Density-matrix bounds for HCNH⁻ as N–C–H1 bends, (6e, 6o)

The model geometry is planar Cs, with these bond lengths in Å: C–N 1.30; C–H1 1.18; N–H2 1.05. Angles: H1–C–N 111°, H2–N–C 113°. Dihedral: H1–C–N–H2 0°. From there the angle N–C–H1 is set to θ = 90°, 105°, 120°, 135°, 150°, 165° and 180°, the two arms turning rigidly in the molecular plane. At each point H is the Coulomb Hamiltonian of 6 electrons in the 6 natural orbitals of a ¹A′ CASSCF/cc-pVDZ solution, with 5 inner orbitals (5 a′) kept full. This finite model is defined by its integrals in double precision, and its lower bounds say nothing about the continuum.

Orbitals at 105° (Cs labels; main atomic weights):
1 (a′): σ(C–N); N 2p 46%, C 2p 35%
2 (a′): σ(C–H1); H1 1s 50%, C 2p 41%
3 (a″): π(C–N); N 2p 63%, C 2p 36%
4 (a″): π*(C–N); C 2p 61%, N 2p 36%
5 (a′): σ*(C–H1); H1 1s 40%, C 2p 32%
6 (a′): σ*(C–N); C 2p 44%, N 2p 21%, N 2s 16%

E(θ) is H's lowest singlet eigenvalue, in millihartree (mEh) from −93.350 hartree. The correlation energy will mean its depth below the restricted Hartree–Fock solution of H that is reached from Φ, the closed-shell determinant of these orbitals with most weight in that state. How do the lower bounds hold up along this path, and do MP2 or coupled cluster fall below them?

Energy bounds are rounded outwards (lower ones down, upper ones up), and MP2, CCSD and CCSD(T) energies towards E. The bounds' gaps, and the percentages that follow, come from the printed numbers.

⟨H⟩ is linear in the one- and two-electron density matrices (the moments), so its minimum under conditions that every state obeys is a lower bound, here certified in interval arithmetic. The minimizing moments are called the optimum. With annihilators a, occupations n = a†a and their total N, ⟨B†B⟩ ≥ 0 for any linear combination B of monomials aa (D), a†a† (Q) or a†a (G). For aaa (T1) or a†aa (T2), the three-electron terms cancel in ⟨B†B + BB†⟩ ≥ 0. The moments are spin-invariant, and obey the sum rules ⟨X(N − 6)⟩ = ⟨XS_z⟩ = 0 for X = 1 or a†a.

Full CI gives the trial state Ψ (¹A′), which is numerically exact, so the gaps below are the lower bounds' own slack.
θ | natural occupations | weight of Φ | correlation energy | E ≤
90° | 1.98 1.97 1.94 0.06 0.03 0.02 | 0.95 | 81.8 | −61.070
105° | 1.98 1.97 1.94 0.06 0.03 0.02 | 0.95 | 80.4 | −80.768
120° | 1.98 1.97 1.94 0.06 0.03 0.02 | 0.95 | 80.5 | −78.426
135° | 1.98 1.97 1.94 0.06 0.03 0.02 | 0.95 | 81.7 | −60.413
150° | 1.98 1.97 1.94 0.06 0.04 0.02 | 0.94 | 83.8 | −32.137
165° | 1.98 1.97 1.94 0.06 0.04 0.02 | 0.94 | 85.6 | −0.342
180° | 1.98 1.97 1.93 0.07 0.03 0.02 | 0.94 | 84.0 | 22.753

Lower bounds, with each gap as a share of the correlation energy:
θ | DQ | DQG | DQG+T1 | DQG+T1+T2
90° | −290 (280%) | −65.13 (5.0%) | −62.269 (1.5%) | −61.259 (0.23%)
105° | −295 (266%) | −84.84 (5.1%) | −81.875 (1.4%) | −80.943 (0.22%)
120° | −286 (258%) | −82.60 (5.2%) | −79.521 (1.4%) | −78.598 (0.21%)
135° | −267 (253%) | −64.82 (5.4%) | −61.573 (1.4%) | −60.595 (0.22%)
150° | −242 (250%) | −36.96 (5.8%) | −33.421 (1.5%) | −32.338 (0.24%)
165° | −216 (252%) | −5.85 (6.4%) | −1.770 (1.7%) | −0.560 (0.25%)
180° | −182 (244%) | 15.52 (8.6%) | 21.203 (1.8%) | 22.536 (0.26%)
mean seconds | 0.02 | 0.04 | 0.08 | 0.4

Next is the DQG optimum, uncertified. An eigenvalue is the least value of a condition's mean square over B with coefficients of norm 1 (– if above −10⁻⁵).
θ | DQG gap | largest difference from Ψ's occupations | T1 eigenvalue | T2 eigenvalue | gap closed by T1
90° | 4.06 | 0.0062 | −0.0034 | −0.0055 | 70%
105° | 4.072 | 0.0058 | −0.0038 | −0.0058 | 73%
120° | 4.174 | 0.0059 | −0.0041 | −0.0059 | 74%
135° | 4.407 | 0.0065 | −0.0044 | −0.0060 | 74%
150° | 4.823 | 0.0075 | −0.0049 | −0.0061 | 73%
165° | 5.508 | 0.0085 | −0.0055 | −0.0067 | 74%
180° | 7.233 | 0.0084 | −0.0064 | −0.0082 | 79%

At 105°, Ψ has the leading weights |222000⟩ 0.948, |220200⟩ 0.023, |202020⟩ 0.0080 (digits are occupations of that point's natural orbitals, in order). The DQG optimum violates T2, for example on orbitals 3 [π(C–N)], 4 [π*(C–N)] and 5 [σ*(C–H1)]. Take B₁ = a†₃↓a₅↑a₄↑, B₂ = a†₄↓a₅↑a₃↑ and B₃ = a†₅↓a₄↑a₃↑ (braces are anticommutators).
rounded mean of | Ψ | DQG
{B₁†, B₁} = (1−n₃↓)n₄↑n₅↑ + n₃↓(1−n₄↑)(1−n₅↑) = n₃↓ − n₃↓n₄↑ − n₃↓n₅↑ + n₄↑n₅↑ | 0.9537 | 0.9544
{B₂†, B₂} = n₃↑(1−n₄↓)n₅↑ + (1−n₃↑)n₄↓(1−n₅↑) | 0.0353 | 0.0358
{B₃†, B₃} = n₃↑n₄↑(1−n₅↓) + (1−n₃↑)(1−n₄↑)n₅↓ | 0.0006 | −0.0002
{B₁†, B₂} = −[n₅↑ + (1−n₅↑)]a†₄↑a†₄↓a₃↓a₃↑ = −a†₄↑a†₄↓a₃↓a₃↑ | 0.1518 | 0.1593
{B₁†, B₃} = [n₄↑ + (1−n₄↑)]a†₅↑a†₅↓a₃↓a₃↑ = a†₅↑a†₅↓a₃↓a₃↑ | −0.0041 | 0.0112
{B₂†, B₃} = −[n₃↑ + (1−n₃↑)]a†₅↑a†₅↓a₄↓a₄↑ = −a†₅↑a†₅↓a₄↓a₄↑ | −0.0016 | −0.0015
The last column's −0.0002 for B₃ is already impossible, and the cross terms make it worse. For B = B₁ − 4B₂ − 12B₃, ⟨B†B + BB†⟩ = 0.9544 + 16×0.0358 − 144×0.0002 − 8×0.1593 − 24×0.0112 − 96×0.0015 = −0.1888, against 0.3353 in Ψ. Alone, this 3×3 block gives E ≥ −84.77, closing 1.7% of the gap.

That optimum also violates T1, for example on orbitals 2 [σ(C–H1)], 5 [σ*(C–H1)] and 6 [σ*(C–N)]. Take B₁ = a₆↓a₆↑a₂↑ and B₂ = a₆↑a₅↓a₂↑.
rounded mean of | Ψ | DQG
{B₁†, B₁} = n₂↑n₆↑n₆↓ + (1−n₂↑)(1−n₆↑)(1−n₆↓) = 1 − n₂↑ − n₆↑ − n₆↓ + n₂↑n₆↑ + n₂↑n₆↓ + n₆↑n₆↓ | 0.0118 | 0.0110
{B₂†, B₂} = n₂↑n₅↓n₆↑ + (1−n₂↑)(1−n₅↓)(1−n₆↑) | 0.0015 | 0.0007
{B₁†, B₂} = −[n₂↑n₆↑ − (1−n₂↑)(1−n₆↑)]a†₆↓a₅↓ = (1 − n₂↑ − n₆↑)a†₆↓a₅↓ | 0.0037 | 0.0040
In the last column the cross term's size exceeds the Cauchy–Schwarz limit √(0.0110×0.0007) = 0.0028. For B = B₁ − 2B₂, ⟨B†B + BB†⟩ = 0.0110 + 4×0.0007 − 4×0.0040 = −0.0022, against 0.0030 in Ψ. Alone, this 2×2 block gives E ≥ −84.79, closing 1.2% of the gap.

At 180°, where the DQG gap is largest in mEh, Ψ has the leading weights |222000⟩ 0.943, |220200⟩ 0.025, |121110⟩ 0.0073. The DQG optimum violates T2, for example on orbitals 1 [σ(C–N)], 2 [σ(C–N, C–H1)], 3 [π(C–N)], 4 [π*(C–N)] and 5 [σ*(C–N, C–H1)]. Take B₁ = a†₂↓a₅↓a₃↑, B₂ = a†₂↓a₄↓a₁↑ and B₃ = a†₂↓a₄↓a₂↑.
rounded mean of | Ψ | DQG
{B₁†, B₁} = (1−n₂↓)n₃↑n₅↓ + n₂↓(1−n₃↑)(1−n₅↓) = n₂↓ − n₂↓n₃↑ − n₂↓n₅↓ + n₃↑n₅↓ | 0.0367 | 0.0362
{B₂†, B₂} = n₁↑(1−n₂↓)n₄↓ + (1−n₁↑)n₂↓(1−n₄↓) | 0.0057 | 0.0050
{B₃†, B₃} = n₂↑(1−n₂↓)n₄↓ + (1−n₂↑)n₂↓(1−n₄↓) | 0.0045 | 0.0018
{B₁†, B₂} = [(1−n₂↓) + n₂↓]a†₃↑a†₅↓a₄↓a₁↑ = a†₃↑a†₅↓a₄↓a₁↑ | −0.0061 | −0.0086
{B₁†, B₃} = [(1−n₂↓) + n₂↓]a†₃↑a†₅↓a₄↓a₂↑ = a†₃↑a†₅↓a₄↓a₂↑ | −0.0020 | −0.0046
{B₂†, B₃} = [(1−n₂↓)n₄↓ − n₂↓(1−n₄↓)]a†₁↑a₂↑ = −(n₂↓ − n₄↓)a†₁↑a₂↑ | −0.0011 | −0.0031
For B = B₁ + 2B₂ + 2B₃, the last column gives ⟨B†B + BB†⟩ = 0.0362 + 4×0.0050 + 4×0.0018 − 4×0.0086 − 4×0.0046 − 8×0.0031 = −0.0142, against 0.0363 in Ψ. Alone, this 3×3 block gives E ≥ 15.64, closing 1.7% of the gap.

That optimum also violates T1, for example on orbitals 1 [σ(C–N)], 3 [π(C–N)] and 4 [π*(C–N)]. Take B₁ = a₄↑a₁↓a₁↑ and B₂ = a₄↑a₃↓a₃↑.
rounded mean of | Ψ | DQG
{B₁†, B₁} = n₁↑n₁↓n₄↑ + (1−n₁↑)(1−n₁↓)(1−n₄↑) = 1 − n₁↑ − n₁↓ − n₄↑ + n₁↑n₁↓ + n₁↑n₄↑ + n₁↓n₄↑ | 0.0300 | 0.0299
{B₂†, B₂} = n₃↑n₃↓n₄↑ + (1−n₃↑)(1−n₃↓)(1−n₄↑) | 0.0010 | −0.0002
{B₁†, B₂} = [n₄↑ + (1−n₄↑)]a†₁↑a†₁↓a₃↓a₃↑ = a†₁↑a†₁↓a₃↓a₃↑ | 0.0046 | 0.0068
The last column's −0.0002 for B₂ is already impossible, and the cross term makes it worse. For B = B₁ − 3B₂, ⟨B†B + BB†⟩ = 0.0299 − 9×0.0002 − 6×0.0068 = −0.0127, against 0.0114 in Ψ. Alone, this 2×2 block gives E ≥ 15.60, closing 1.1% of the gap.

MP2, CCSD (iterated from the CISD amplitudes) and CCSD(T) are floating-point values for the same H, on the restricted Hartree–Fock solution that Φ relaxes to.
θ | HOMO–LUMO gap (hartree) | MP2 | CCSD | CCSD(T)
90° | 0.74 | −43.2 | −60.56 | −60.84
105° | 0.74 | −62.9 | −80.29 | −80.54
120° | 0.74 | −60.4 | −77.94 | −78.20
135° | 0.74 | −41.8 | −59.89 | −60.17
150° | 0.74 | −12.6 | −31.53 | −31.86
165° | 0.73 | 19.9 | 0.36 | −0.03
180° | 0.72 | 42.6 | 23.47 | 23.07
All the values shown lie above the upper bounds, and so above E.

One point's lower bound and another's upper bound enclose E(180°) − E(105°), which the trial energies put at 103.521.
conditions | at least | at most | width over that
DQG | 15.52 − (−80.768) = 96.288 | 22.753 − (−84.84) = 107.593 | 11%
DQG+T1 | 21.203 − (−80.768) = 101.971 | 22.753 − (−81.875) = 104.628 | 2.6%
DQG+T1+T2 | 22.536 − (−80.768) = 103.304 | 22.753 − (−80.943) = 103.696 | 0.38%
DQG+T1 proves that 105° is the lowest of these points in this orbital space, whereas DQG cannot rule out 120°.